Choosing moments to bound the energy of a seven-site cluster with 10 bonds in the attractive Hubbard model

The seven sites have one orbital each, and the 10 bonds are 1–2–3–4–5–6, 2–4, 2–6, 3–5, 4–6 and 5–7. The Hamiltonian is H = −t Σ hᵢⱼ + U Σ nᵢ↑nᵢ↓, where hᵢⱼ = Σσ (c†ᵢσ cⱼσ + h.c.) hops along a bond. Here t = 1 and U = −2, so energies are in units of t.

E₀ is the lowest energy of this finite lattice model with six electrons. Which of nine families of constraints raise a lower bound on it most cheaply?

Bounds are rounded outwards (lower ones down, upper ones up). Unless stated otherwise, gaps and percentages come from the printed numbers.

The one-electron levels are −3.348, −1, −0.204, 0, 1, 1.307 and 2.245, so six free electrons close a shell below a gap of 0.204, at a total of −9.10. With the interaction, the best determinant found gives E₀ ≤ −12.34342, and a Lanczos vector of spin 0 over 1225 determinants gives E₀ ≤ −12.60555. Their difference, 0.26213, serves as the correlation energy.

A ground state makes the matrix ⟨A†B⟩ positive semidefinite for A, B in any list of operators, and has ⟨A†(Σnᵢ − 6)⟩ = 0, so the least ⟨H⟩ under these conditions is a lower bound. The first list has 1, cᵢσ, nᵢ, nᵢ↑nᵢ↓, cᵢ↑cᵢ↓, the spins Sᵢ and their adjoints. Averaging over spin rotations and the four permutations of the sites that preserve H leaves 75 unknown moments, and the bound is −15.10372, which up to rounding is the free value plus U for three pairs. No state has the optimal moments found. They make site 2 empty, single and double with probabilities p₀ = 0.545, p₁ = 0.000 and p₂ = 0.455, for which Cauchy–Schwarz limits √(⟨h₁₂⟩² + ⟨h₂₃⟩² + ⟨h₂₄⟩² + ⟨h₂₆⟩²) to √(8p₁)(√p₀ + √p₂) = 0.00, yet they have √(1.562² + 0.627² + 0.721² + 0.627²) = 1.94.

At site 3 the equations of motion are
  [c₃↑, H] = −c₂↑ − c₄↑ − c₅↑ − 2n₃↓c₃↑,
  [n₃↓c₃↑, H] = −2n₃↓c₃↑ − (n₃↓c₂↑ − S⁻₃c₂↓ + c†₂↓c₃↑c₃↓) − (n₃↓c₄↑ − S⁻₃c₄↓ + c†₄↓c₃↑c₃↓) − (n₃↓c₅↑ − S⁻₃c₅↓ + c†₅↓c₃↑c₃↓).
They suggest some of these nine candidates, each taken together with adjoints, spin-rotated images and i ↔ j:
- Hubbard operators: nᵢ↓cᵢ↑ on the 7 sites
- spin-flip hops: c†ᵢ↑cⱼ↓ on the 10 bonds
- triplet pairs: cᵢ↑cⱼ↑ on the 10 bonds
- spin-dressed electrons: Sᶻᵢcⱼ↑ + S⁻ᵢcⱼ↓ on the 10 bonds
- pair-dressed holes: c†ⱼ↓cᵢ↑cᵢ↓ on the 10 bonds
- exchange operators: Sᵢ·Sⱼ on the 10 bonds
- distant pair dressings: c†ₖ↓cᵢ↑cᵢ↓ on the 8 pairs i, k two bonds apart
- three-site operators: the spin-½ parts of c†cc, one factor per site, on the 16 connected triples
- stationarity conditions: ⟨[H, A†B]⟩ = 0, true of any eigenstate, for A and B of the form cᵢ↑ or nᵢ↓cᵢ↑

Each round tries every candidate left. The table gives the share of the remaining gap that it closes, and in brackets the moments that it adds. Of those that close at least 2% and a third of the round's largest share, the best per added moment is kept. A row ends when its family is kept. We stop after six rounds. Figures for sets whose bounds aren't printed use unrounded values.

candidate | round 1 | round 2 | round 3 | round 4 | round 5 | round 6
Hubbard operators | 87% (27)
spin-flip hops | 55% (56) | 0% (48) | 1% (48) | 3% (36) | 1% (19) | 0.3% (1)
triplet pairs | 0% (16) | 0% (16) | 0% (16) | 0% (16) | 6% (7) | 12% (0)
spin-dressed electrons | 54% (97) | 23% (111) | 24% (163) | 35% (178)
pair-dressed holes | 0% (88) | 24% (112) | 34% (180)
exchange operators | 0% (45) | 0% (45) | <0.1% (45) | 0% (45) | 0.1% (42) | 1% (34)
distant pair dressings | 0% (62) | 22% (81)
three-site operators | 8% (603) | 34% (725) | 46% (894) | 69% (889) | 85% (850)
stationarity conditions | 0% (31) | 0.3% (23) | 0.3% (23) | 1% (23) | 15% (10) | 11% (6)

round | added | moments | largest block | seconds for the kept set | E₀ ≥ | gap/correlation energy
1 | Hubbard operators | 102 | 8 | 0.03 | −12.93182 | 124%
2 | distant pair dressings | 183 | 14 | 0.06 | −12.86103 | 97%
3 | pair-dressed holes | 363 | 22 | 0.1 | −12.77334 | 64%
4 | spin-dressed electrons | 541 | 30 | 0.2 | −12.71474 | 42%
5 | three-site operators | 1391 | 60 | 4.5 | −12.62242 | 6.4%
6 | triplet pairs | 1391 | 60 | 4.8 | −12.62039 | 5.7%

The pair-dressed holes work together with the Hubbard operators: they raise the bound by under 0.001 in round 1, but by 0.077 in round 2. Once the Hubbard operators are in, the gain from spin-flip hops falls from 1.372 to under 0.001. Leaving one family out of the final set multiplies its gap by 8.0 (Hubbard operators), 1.36 (distant pair dressings), 2.8 (pair-dressed holes), 2.9 (spin-dressed electrons), 6.9 (three-site operators) and 1.14 (triplet pairs).

Here are some uncertified moments of the optima found, beside the symmetry-averaged trial state's. Spin correlations are left out where the energy needn't fix them yet.

moment | round 1 | round 2 | round 6 | trial state
⟨n₁⟩ | 1.224 | 1.237 | 1.442 | 1.502
⟨n₂⟩ | 0.861 | 0.859 | 0.812 | 0.796
⟨n₃⟩ | 0.607 | 0.599 | 0.422 | 0.370
⟨n₄⟩ | 0.615 | 0.610 | 0.647 | 0.665
⟨n₁↑n₁↓⟩ | 0.520 | 0.523 | 0.607 | 0.632
⟨n₂↑n₂↓⟩ | 0.264 | 0.262 | 0.222 | 0.212
⟨n₃↑n₃↓⟩ | 0.208 | 0.196 | 0.089 | 0.060
⟨n₄↑n₄↓⟩ | 0.151 | 0.145 | 0.144 | 0.148
⟨h₁₂⟩ | 1.325 | 1.329 | 1.331 | 1.343
⟨h₂₃⟩ | 0.660 | 0.654 | 0.638 | 0.633
⟨h₂₄⟩ | 0.770 | 0.772 | 0.797 | 0.795
⟨h₃₄⟩ | 0.916 | 0.914 | 0.929 | 0.943
⟨S₁·S₂⟩ | – | – | −0.126 | −0.128
⟨S₂·S₃⟩ | – | – | −0.036 | −0.035
⟨S₂·S₄⟩ | – | – | −0.053 | −0.054
⟨S₃·S₄⟩ | – | – | −0.070 | −0.072

With the multipliers checked in interval arithmetic, the families kept give −12.62039 ≤ E₀ ≤ −12.60555. For other values of U, here is the bracket with the first list and Hubbard operators, and the share of it that one more family closes.

U | −8 | 1 | 2 | 4 | 8 | 16
E₀ ≤ | −26.891 | −7.915 | −7.119 | −5.988 | −4.801 | −3.901
E₀ ≥ | −27.725 | −8.188 | −7.610 | −6.808 | −5.897 | −5.056
spin-flip hops | 0% | 0% | 0% | 0% | 0% | 0%
triplet pairs | 0% | 0% | 0% | 0% | 0% | 0%
spin-dressed electrons | 11% | 73% | 69% | 64% | 60% | 58%
pair-dressed holes | 19% | 10% | 7% | 7% | 6% | 4%
exchange operators | 0% | 0% | 0% | 0% | 0% | 0%
distant pair dressings | 10% | 22% | 17% | 14% | 13% | 10%
three-site operators | 13% | 22% | 18% | 17% | 17% | 16%
stationarity conditions | 1% | 0.3% | 0.3% | 0.3% | 0.4% | 0.4%